Temple and Schur bounds for Mn₅ as an edge-capped square

Sites 1, 2, 4, 5 are Mn²⁺ (s = 5/2); site 3 is Mn³⁺ (s = 2). H = Σ J Sᵢ·Sⱼ over 6 bonds (model values, cm⁻¹):
J = 10 on 2–3, 3–4
J = 2 on 1–5, 2–5
J = 1 on 1–2, 1–4
Bound E(S), the lowest energy of total spin S, and find the ground state's spin.

Bounds are rounded outwards (lower ones down, upper ones up), and the squared elements w and the terms of Schur's sum are rounded up. Errors and differences come from the printed numbers.

With S(…) summing spins, H is H₀ = 2 S₁·S₅ + 10 S(2,4)·S₃ + S(1,5)·S(2,3,4) plus V = −S₁·S₃ + S₂·S₅ − S₃·S₅ − S₄·S₅. If S(1,5), S(2,4) and S(2,3,4) have spins a, b and c, H₀ has Kambe's levels ε = 0.5 a(a+1) − 5 b(b+1) + 4.5 c(c+1) + 0.5 S(S+1) − 47.5. Piece by piece,
  −S₁·S₃ ≥ −(5/2)×2 = −5
  S₂·S₅ ≥ −(5/2)×(5/2 + 1) = −8.75
  −S₃·S₅ ≥ −2×(5/2) = −5
  −S₄·S₅ ≥ −(5/2)×(5/2) = −6.25
So V ≥ −5 − 8.75 − 5 − 6.25 = −25.

By Weyl, a sector's nth level is at least its nth ε − 25; ρ is this bound for n = 2. Its first Kambe state has ⟨H⟩ = η ≥ E, where each bond of V adds J × projection factors × the dot product of the groups it joins. V's squared elements w to other states follow from 6j symbols, and only nonzero ones are listed. Temple gives E ≥ η − Σw/(ρ − η) if η < ρ. The Schur complement gives E ≥ L if L < ρ and Σ w/(ε − 25 − L) ≤ η − L.

S = 0, 21 multiplets: (a, b, c) = (3, 5, 3) at ε = −137.5, (2, 4, 2) at −117.5, (1, 3, 1) at −97.5, (4, 5, 4) at −97.5, …
  η = −137.5 − 1×(1/2)×(−1/2)×(−12) + 1×(3/4)×(1/2)×(−12) − 1×(−1/2)×(1/2)×(−12) − 1×(3/4)×(1/2)×(−12) = −143.5, and ρ = −142.5.
  To (2, 4, 2) at −117.5: w = (1 + 1)²×495/112 < 17.68
  To (3, 4, 3) at −87.5: w = (1 + 1)²×11/24 < 1.834
  To (4, 4, 4) at −47.5: w = (1 + 1)²×5/378 < 0.05292
  Temple: E ≥ −143.5 − 19.56692/1 ≥ −163.067, worse than Weyl's −162.5.
  Schur: L = −147.265 works, as 17.68/4.765 + 1.834/34.765 + 0.05292/74.765 ≤ 3.7104 + 0.0528 + 0.0008 = 3.764 ≤ 3.765.

S = 1, 60 multiplets: (a, b, c) = (2, 5, 3) at ε = −139.5, (3, 5, 3) at −136.5, (4, 5, 3) at −132.5, (1, 4, 2) at −118.5, …
  η = −139.5 − 1×(1/2)×(−1/2)×(−8) + 1×(3/4)×(1/2)×(−8) − 1×(−1/2)×(1/2)×(−8) − 1×(3/4)×(1/2)×(−8) = −143.5, and ρ = −161.5.
  To (1, 4, 2) at −118.5: w = (1 + 1)²×44/9 < 19.56
  To (2, 4, 2) at −116.5: w = (1 + 1)²×55/216 < 1.019
  To (3, 4, 2) at −113.5: w = (1 + 1)²×11/784 < 0.05613
  To (2, 4, 3) at −89.5: w = (1 + 1)²×11/54 < 0.8149
  To (3, 4, 3) at −86.5: w = (1 + 1)²×11/224 < 0.1965
  To (3, 4, 4) at −50.5: w = (1 + 1)²×27/1568 < 0.06888
  Temple fails, as η ≥ ρ.
  Schur: L = −161.501 works, as 19.56/18.001 + 1.019/20.001 + 0.05613/23.001 + 0.8149/47.001 + 0.1965/50.001 + 0.06888/86.001 ≤ 1.0867 + 0.051 + 0.0025 + 0.0174 + 0.004 + 0.0009 = 1.1625 ≤ 18.001. Only L < ρ stops L from rising, although V doesn't couple the first state to the second.

S = 2, 90 multiplets: (a, b, c) = (1, 5, 3) at ε = −139.5, (2, 5, 3) at −137.5, (3, 5, 3) at −134.5, (4, 5, 3) at −130.5, …
  η = −139.5 − 1×(1/2)×(−1/2)×(−4) + 1×(3/4)×(1/2)×(−4) − 1×(−1/2)×(1/2)×(−4) − 1×(3/4)×(1/2)×(−4) = −141.5, and ρ = −162.5.
  To (0, 4, 2) at −117.5: w = (1 + 1)²×1925/432 < 17.83
  To (1, 4, 2) at −116.5: w = (1 + 1)²×55/216 < 1.019
  To (2, 4, 2) at −114.5: w = (1 + 1)²×44/189 < 0.9313
  To (1, 4, 3) at −89.5: w = (1 + 1)²×11/216 < 0.2038
  To (2, 4, 3) at −87.5: w = (1 + 1)²×22/135 < 0.6519
  To (2, 4, 4) at −51.5: w = (1 + 1)²×2/105 < 0.0762
  Temple fails, as η ≥ ρ.
  Schur: L = −162.501 works, as 17.83/20.001 + 1.019/21.001 + 0.9313/23.001 + 0.2038/48.001 + 0.6519/50.001 + 0.0762/86.001 ≤ 0.8915 + 0.0486 + 0.0405 + 0.0043 + 0.0131 + 0.0009 = 0.9989 ≤ 21.001. Only L < ρ stops L from rising, although V doesn't couple the first state to the second.

S = 3, 105 multiplets: (a, b, c) = (0, 5, 3) at ε = −137.5, (1, 5, 3) at −136.5, (2, 5, 3) at −134.5, (3, 5, 3) at −131.5, …
  η = −137.5 + 0 + 0 + 0 + 0 = −137.5, and ρ = −161.5.
  To (1, 4, 2) at −113.5: w = (1 + 1)²×1375/432 < 12.74
  To (1, 4, 3) at −86.5: w = (1 + 1)²×385/864 < 1.783
  To (1, 4, 4) at −50.5: w = (1 + 1)²×5/288 < 0.06945
  Temple fails, as η ≥ ρ.
  Schur: L = −161.501 works, as 12.74/23.001 + 1.783/50.001 + 0.06945/86.001 ≤ 0.5539 + 0.0357 + 0.0009 = 0.5905 ≤ 24.001. Only L < ρ stops L from rising, although V doesn't couple the first state to the second.

Diagonalization certifies −144.33989 ≤ E(0) ≤ −144.33988. Errors from that upper end, relative to η − E ≈ −143.5 + 144.33988 = 0.83988, with Schur and Ritz keeping the lowest Kambe states exactly:
  Weyl: ≥ −162.5 (2162%)
  Temple: ≥ −163.067 (2230%)
  1 state: ≥ −147.265 (348%), ≤ −143.5 (100%)
  2 states: ≥ −144.395 (6.6%), ≤ −144.276 (7.6%)
  4 states: ≥ −144.365 (3.0%), ≤ −144.304 (4.3%)
  5 states: ≥ −144.3422 (0.28%), ≤ −144.3358 (0.49%)
  13 states: ≥ −144.33989 (<0.01%), ≤ −144.33988 (<0.01%)
Second-order perturbation theory, −143.5 − 17.68/20 − 1.834/50 − 0.05292/90 ≈ −144.421, is too low by 9.7% of η − E.

For other spins Weyl gives E(4) ≥ −157.5 from (1, 5, 3), E(5) ≥ −150.5 from (2, 5, 3), E(6) ≥ −141.5 from (3, 5, 3), and no less for the rest. Schur improves that to E(4) ≥ −155.501 and E(5) ≥ −147.501. That leaves S = 0, 1, 2, 3, 4 and 5 open. With every sector diagonalized, E(1) ≤ −144.4207 and any other spin has E ≥ −144.33989, so 1 is lowest, by at least 0.08081 cm⁻¹.